Bottom of the lowest band, from local energies, in a hexagonal lattice with space group P3m1

A particle in the infinite continuum has H = −∇² + V, where

V = −C₁ + 0.4 C₂
C₁ = cos z
C₂ = sin(x − z) − sin(y + z) − sin(x − y + z)

The coordinates are the phases bᵢ·r of the cell's reciprocal basis, so ∇² = ∂x² + ∂x∂y + ∂y² + 0.5∂z², with energies in units of ħ²b₁²/2m. Reciprocal vectors G = (h, j, l) have integer entries, and |G|² = h² + hj + j² + 0.5l². Bound the least energy E₀, which is measured from V's mean.

Bounds are rounded outwards (lower ones down, upper ones up). Percentages come from the printed numbers.

Term by term V ≥ −(1×1 + 0.4×3) = −2.2, and subdividing the cell proves V ≥ v = −2.13. To improve on E₀ ≥ −2.13, write H = (∇ + ∇S)†·(∇ + ∇S) + ε, with S real and periodic. Here ε = V + ∇²S − |∇S|² is the local energy of exp(−S). The first term is nonnegative and annihilates exp(−S), so min ε ≤ E₀ ≤ max ε (Barta).

Build S from C₁ and C₂. Each symmetrized wave C below has −∇²C = tC, so its coefficient in ∇Cᵢ·∇Cⱼ is that in CᵢCⱼ times (tᵢ + tⱼ − t)/2.

wave | t | size at most
C₁ | 0.5 | 1
C₂ | 1.5 | 3
C₃ = sin x − sin y − sin(x − y) | 1 | 3
C₄ = cos 2z | 2 | 1
C₅ = cos(2x − y) + cos(x − 2y) + cos(x + y) | 3 | 3
C₆ = cos(x + 2z) + cos(y − 2z) + cos(x − y − 2z) | 3 | 3
C₇ = sin(x − 2z) − sin(y + 2z) − sin(x − y + 2z) | 3 | 3
C₈ = cos(2x − 2z) + cos(2y + 2z) + cos(2x − 2y + 2z) | 6 | 3

C₁² = 1/2 + (1/2) C₄, so |∇C₁|² = 1/4 − (1/4) C₄
C₁C₂ = (1/2) C₃ + (1/2) C₇, so ∇C₁·∇C₂ = (1/4) C₃ − (1/4) C₇
C₂² = 3/2 + C₅ − C₆ − (1/2) C₈, so |∇C₂|² = 9/4 + (3/4) C₈

For S = s₁C₁ + s₂C₂, ε has mean −0.25 s₁² − 2.25 s₂², and its terms include C₁ times −1 − 0.5 s₁ and C₂ times 0.4 − 1.5 s₂.

The coefficients −2 and 4/15 would make ∇²S cancel V. Tuned for a term-by-term estimate, S = 0.26 C₂ gives
ε = −0.1521 − C₁ + 0.01 C₂ − 0.0507 C₈.
The waves add up to at most 1.1821 in size, so E₀ ≥ −1.335.

Tuned for the true minimum, S = −0.41 C₁ + 0.23 C₂ gives
ε = −0.16105 − 0.795 C₁ + 0.055 C₂ + 0.04715 C₃ + 0.042025 C₄ − 0.04715 C₇ − 0.039675 C₈.
At (0, 0, 0), ε ≈ −1.033, and subdivision proves −1.094 ≤ ε ≤ 0.93 everywhere.

Since min ε is concave in S, it can be maximized numerically, and then proved by subdivision. The listed waves join S in order of their terms' sizes in the last ε above. The shortfall is measured from the upper end of −0.7149 ≤ E₀ ≤ −0.7148, which Ritz's method and a Schur complement give in 747 fully symmetric functions (the ground state is positive, so it has that symmetry).

waves in S | rounded coefficients of C₁, C₂ | E₀ ≥ | relative shortfall | time
C₁ and C₂ | −0.42, 0.23 | −1.094 | 53% | 41 ms
+ C₃, C₇ | −0.90, 0.22 | −0.888 | 24% | 86 ms
+ C₄, C₅, C₆, C₈ | −1.0, 0.21 | −0.812 | 14% | 0.8 s
+ 8 more from the previous row's ε | −1.1, 0.21 | −0.758 | 6.0% | 0.6 s
+ 16 more from the previous row's ε | −1.2, 0.21 | −0.734 | 2.7% | 1.1 s

Add one wave to C₁ and C₂ and optimize again. C₃ with a rounded coefficient of 0.10 gives E₀ ≥ −0.906 (removing 50% of the shortfall), C₄ with 0.11 gives −1.039 (15%), C₅ with −0.015 gives −0.972 (32%), C₆ with −0.016 gives −0.978 (31%), C₇ with −0.030 gives −0.954 (37%) and C₈ with −0.011 gives −0.968 (33%).

Second-order perturbation theory gives −1²×(1/2)/0.5 − 0.4²×(3/2)/1.5 ≈ −1.160, which is provably too low, by about 62% of |E₀|.